Ranking seven arrangements of Be₄¹⁴⁺ at R = 0.8 bohr

Two electrons move in the continuum around fixed charges Z = 4, 4, 4 and 4. In atomic units Ĥ is the sum of h = −∇²/2 − ΣZ/r for each electron and the Coulomb energies among the electrons and among the centres. With R = 0.8, the shapes are:
(a) Be(1), Be(2), Be(3) and Be(4) lie on a line in that order, with spacing R (D∞h)
(b) Be(1), Be(2), Be(3) and Be(4) lie on a line in that order, with spacings R, 2R/3 and R (D∞h)
(c) Be(1), Be(2), Be(3) and Be(4) lie on a line in that order, with spacings R, 3R/2 and R (D∞h)
(d) Be(1), Be(2), Be(3) and Be(4) lie on a line in that order, with spacings R, 2R and R (D∞h)
(e) Be(2), Be(3) and Be(4) form an equilateral triangle, at a distance R from Be(1) at its centre (D3h)
(f) Be(1), Be(2), Be(3) and Be(4) go round a square of side R (D4h, in the xy plane, with Be(1) at (0.57, 0, 0))
(g) Be(1), Be(2), Be(3) and Be(4) form a regular tetrahedron of edge R (Td)
How are their lowest singlets and triplets ordered?

Bounds are rounded outwards (lower ones down, upper ones up). Widths come from the printed bounds.

Each shape's own Coulomb energy, and certified bounds on its lowest one-electron levels, are:

shape | centres' energy | lower bounds on the levels of h
(a) | 3·16/0.8 + 2·16/1.6 + 16/2.4 ≈ 86.667 | 1σg −21.463, 1σu −19.523, 2σg −16.864
(b) | 16/0.5333 + 2·16/0.8 + 2·16/1.3333 + 16/2.1333 ≈ 101.50 | 1σg −24.937, 1σu −20.036, 2σg −17.741
(c) | 2·16/0.8 + 16/1.2 + 2·16/2 + 16/2.8 ≈ 75.048 | 1σg −18.915, 1σu −18.532, 2σg −15.707
(d) | 2·16/0.8 + 16/1.6 + 2·16/2.4 + 16/3.2 ≈ 68.333 | 1σg −17.799, 1σu −17.736, 2σg −14.839
(e) | 3·16/0.8 + 3·16/1.3856 ≈ 94.64 | 1a₁′ −23.284, 1e′ −18.854, 2a₁′ −17.095
(f) | 4·16/0.8 + 2·16/1.1314 ≈ 108.284 | 1a₁g −24.315, 1eu −20.987, 1b₁g −18.019
(g) | 6·16/0.8 = 120 | 1a₁ −26.539, 1t₂ −21.193, 2a₁ −13.216

The electrons' repulsion is positive, so filling those levels gives a lower bound, called bare. Bazley's bound restores part of the repulsion, by the Cauchy–Schwarz inequality 1/r₁₂ ≥ (Q r₁₂ Q)⁻¹ on a set Q of orbital pairs. Correlated Gaussians give the upper bound. If that lies below Bazley's bound ρ on the next level of the same symmetry (or a later one, if several are treated together), their residual, weighted by the inverse kinetic energy, gives a third lower bound (Temple and Lehmann). The lowest singlet has no node and so is totally symmetric, while for other spins the lower bounds are taken over every symmetry and Gaussians are tried in the likeliest. The leading configurations' weights are uncertified. Energies below include the centres' own, unrounded. Each enclosure's width is divided by the difference between the table's highest and lowest upper bounds, and braces group overlapping enclosures.

singlet | lowest found | bare | Bazley | best enclosure | width
(a) | ¹Σg⁺ (1σg)² 96% | 43.740 | 45.375 | [45.489062, 45.489274] | 0.00060%
(b) | ¹Σg⁺ (1σg)² 99% | 51.626 | 53.834 | [54.0037073, 54.0037539] | 0.00013%
(c) | ¹Σg⁺ (1σg)² 72% | 37.217 | 38.171 | [38.197058, 38.197796] | 0.0021%
(d) | ¹Σg⁺ (1σg)² 54% | 32.735 | 33.284 | [33.316672, 33.317024] | 0.00099%
(e) | ¹A₁′ (1a₁′)² 98% | 48.073 | 50.072 | [50.2412399, 50.2412762] | 0.00010%
(f) | ¹A₁g (1a₁g)² 98% | 59.654 | 61.262 | [61.3304096, 61.3304938] | 0.00024%
(g) | ¹A₁ (1a₁)² 99% | 66.922 | 68.733 | [68.832086, 68.832191] | 0.00030%

So (d) < (c) < (a) < (e) < (b) < (f) < (g), with (d) the lowest of these by at least 4.880034. Of 21 comparisons with the upper bounds, the bare bounds settle 21, Bazley's 21 and the best 21. Without the centres' energy the order is (g) < (b) < (f) < (e) < (a) < (c) < (d).

triplet | lowest found | bare | Bazley | best enclosure | width
(a) | ³Σu⁺ 1σg 1σu 99% | 45.680 | 46.681 | [46.703770, 46.703964] | 0.00048%
(b) | ³Σu⁺ 1σg 1σu 99% | 56.527 | 57.785 | [57.813549, 57.813739] | 0.00047%
(c) | ³Σu⁺ 1σg 1σu over 99% | 37.600 | 38.267 | [38.280414, 38.280564] | 0.00037%
(d) | ³Σu⁺ 1σg 1σu over 99% | 32.798 | 33.287 | [33.319322, 33.319426] | 0.00026%
(e) | ³E′ 1a₁′ 1e′ over 99% | 52.503 | 53.635 | [53.665800, 53.665933] | 0.00033%
(f) | ³Eu 1a₁g 1eu over 99% | 62.982 | 64.125 | [64.141840, 64.142298] | 0.0011%
(g) | ³T₂ 1a₁ 1t₂ over 99% | 72.268 | 73.571 | [73.610481, 73.610605] | 0.00031%

So (d) < (c) < (a) < (e) < (b) < (f) < (g), with (d) the lowest of these by at least 4.960988. Of 21 comparisons with the upper bounds, the bare bounds settle 21, Bazley's 21 and the best 21. Without the centres' energy the order is (g) < (f) < (b) < (e) < (a) < (c) < (d).